Completing the square for a hindered plane rotor

(a) A plane rotor has H = −d²/dθ² + V with V = cos θ + 9 cos 2θ, on 2π-periodic functions and in units of its rotational constant. E₀ is its lowest energy. Bound E₀ from below by factorizing H, and from above by a trial state.
(b) As in (a), with V = 9 cos θ + 9 cos 2θ.

Bounds are rounded outwards (lower ones down, upper ones up). Gaps, and the percentages by which bounds miss, come from the rounded numbers as printed.

(a) The ground state has no node, so work among states even in θ. With c = cos θ ∈ [−1, 1], V = 18c² + c − 9.

For real W(θ), integrating ‖ψ′ + Wψ‖² by parts gives H = A†A + U, with A = d/dθ + W and U = V + W′ − W². As A†A ≥ 0, E₀ ≥ inf U, and a number lies under U if the difference can be written with no negative term.

With W = ac sin θ, U = a²c⁴ + (−a² + 2a + 18)c² + c − a − 9, and inf U is largest near a = −3.54. For W = −(7c/2) sin θ,
  W′ = 7/2 − 7c² and W² = 49c²/4 − 49c⁴/4
  U = 49c⁴/4 − 5c²/4 + c − 11/2
  U + 35/6 = 49c⁴/4 − 5c²/4 + c + 1/3 = (49/4)(c² − 1/10)² + (6/5)(c + 5/12)² + 1/400 ≥ 0
so E₀ ≥ −35/6 > −5.84.

With W = (bc + a) sin θ, U = b²c⁴ + 2abc³ + (a² − b² + 2b + 18)c² + (−2ab + a + 1)c − a² − b − 9, and inf U is largest near a = −0.132 and b = −3.71. For W = (−15c/4 − 1/8) sin θ,
  W′ = −15c²/2 − c/8 + 15/4 and W² = −225c⁴/16 − 15c³/16 + 899c²/64 + 15c/16 + 1/64
  U = 225c⁴/16 + 15c³/16 − 227c²/64 − c/16 − 337/64
  U + 89/16 = (c + 3/8)²[(225/16)(c − 41/120)² + 21/512] + (55c/2048 + 3949/65536) ≥ 0
so E₀ ≥ −89/16 > −5.57.

Upper bound. The mean energy of any trial state is at least E₀. Take ψ = 1 − c/2, so that ψ′ = (1/2) sin θ. Averaging over the normalized measure, ⟨cⁿ⁺²⟩/⟨cⁿ⟩ = (n + 1)/(n + 2) and odd moments vanish, so ⟨c²⟩ = 1/2 and ⟨c⁴⟩ = 3/8. Then
  norm = ⟨c²/4 − c + 1⟩ = 1/8 + 1 = 9/8
  kinetic = ⟨−c²/4 + 1/4⟩ = −1/8 + 1/4 = 1/8
  potential = ⟨9c⁴/2 − 71c³/4 + 59c²/4 + 10c − 9⟩ = 27/16 + 59/8 − 9 = 1/16
and E₀ ≤ (1/8 + 1/16)/(9/8) = 1/6 < 0.17.

A more flexible state does better. Take ψ = 1 − c², so that ψ′ = 2c sin θ. With ⟨c⁶⟩ = 5/16 as well,
  norm = ⟨c⁴ − 2c² + 1⟩ = 3/8 − 1 + 1 = 3/8
  kinetic = ⟨−4c⁴ + 4c²⟩ = −3/2 + 2 = 1/2
  potential = ⟨18c⁶ + c⁵ − 45c⁴ − 2c³ + 36c² + c − 9⟩ = 45/8 − 135/8 + 18 − 9 = −9/4
and E₀ ≤ (1/2 − 9/4)/(3/8) = −14/3 < −4.66.

So −5.57 ≤ E₀ ≤ −4.66, a gap of 23% of the zero-point energy (3.96). Numerically (uncertified) E₀ ≈ −5.050. On the same scale the lower bounds −5.84 and −5.57 miss it by 20% and 13%, and the upper bounds 0.17 and −4.66 by 132% and 9.8%. In the numerical state, and for the last W, ⟨A†A⟩ makes up 21% of E₀ + 89/16 and ⟨U + 89/16⟩ the other 79%.

(b) With c = cos θ ∈ [−1, 1], V = 18c² + 9c − 9.

With W = ac sin θ, U = a²c⁴ + (−a² + 2a + 18)c² + 9c − a − 9, and inf U is largest near a = −2.18. For W = −2c sin θ,
  W′ = 2 − 4c² and W² = 4c² − 4c⁴
  U = 4c⁴ + 10c² + 9c − 7
  U + 9 = 4c⁴ + 10c² + 9c + 2 = (c + 1/2)²[(c − 2)² + 3c²] + 9(c + 1/3)² ≥ 0
so E₀ ≥ −9.

With W = (bc + a) sin θ, U = b²c⁴ + 2abc³ + (a² − b² + 2b + 18)c² + (−2ab + a + 9)c − a² − b − 9, and inf U is largest near a = −1.19 and b = −3.66. For W = (−19c/5 − 6/5) sin θ,
  W′ = −38c²/5 − 6c/5 + 19/5 and W² = −361c⁴/25 − 228c³/25 + 13c² + 228c/25 + 36/25
  U = 361c⁴/25 + 228c³/25 − 13c²/5 − 33c/25 − 166/25
  U + 347/50 = (c − 1/4)²[(361/25)(c + 43/76)² + 9/200] + (53/6400 − 3c/400) ≥ 0
so E₀ ≥ −347/50 = −6.94.

Upper bound. Take ψ = 1 − c, so that ψ′ = sin θ. Averaging over the normalized measure, ⟨cⁿ⁺²⟩/⟨cⁿ⟩ = (n + 1)/(n + 2) and odd moments vanish, so ⟨c²⟩ = 1/2 and ⟨c⁴⟩ = 3/8. Then
  norm = ⟨c² − 2c + 1⟩ = 1/2 + 1 = 3/2
  kinetic = ⟨−c² + 1⟩ = −1/2 + 1 = 1/2
  potential = ⟨18c⁴ − 27c³ − 9c² + 27c − 9⟩ = 27/4 − 9/2 − 9 = −27/4
and E₀ ≤ (1/2 − 27/4)/(3/2) = −25/6 < −4.16.

A more flexible state does better. Take ψ = 1 − c/2 − c²/2, so that ψ′ = (c + 1/2) sin θ. With ⟨c⁶⟩ = 5/16 as well,
  norm = ⟨c⁴/4 + c³/2 − 3c²/4 − c + 1⟩ = 3/32 − 3/8 + 1 = 23/32
  kinetic = ⟨−c⁴ − c³ + 3c²/4 + c + 1/4⟩ = −3/8 + 3/8 + 1/4 = 1/4
  potential = ⟨9c⁶/2 + 45c⁵/4 − 45c⁴/4 − 117c³/4 + 63c²/4 + 18c − 9⟩ = 45/32 − 135/32 + 63/8 − 9 = −63/16
and E₀ ≤ (1/4 − 63/16)/(23/32) = −118/23 < −5.13.

So −6.94 ≤ E₀ ≤ −5.13, a gap of 49% of the zero-point energy (3.72). Numerically (uncertified) E₀ ≈ −6.407. On the same scale the lower bounds −9.00 and −6.94 miss it by 70% and 14%, and the upper bounds −4.16 and −5.13 by 60% and 34%. In the numerical state, and for the last W, ⟨A†A⟩ makes up 16% of E₀ + 347/50 and ⟨U + 347/50⟩ the other 84%.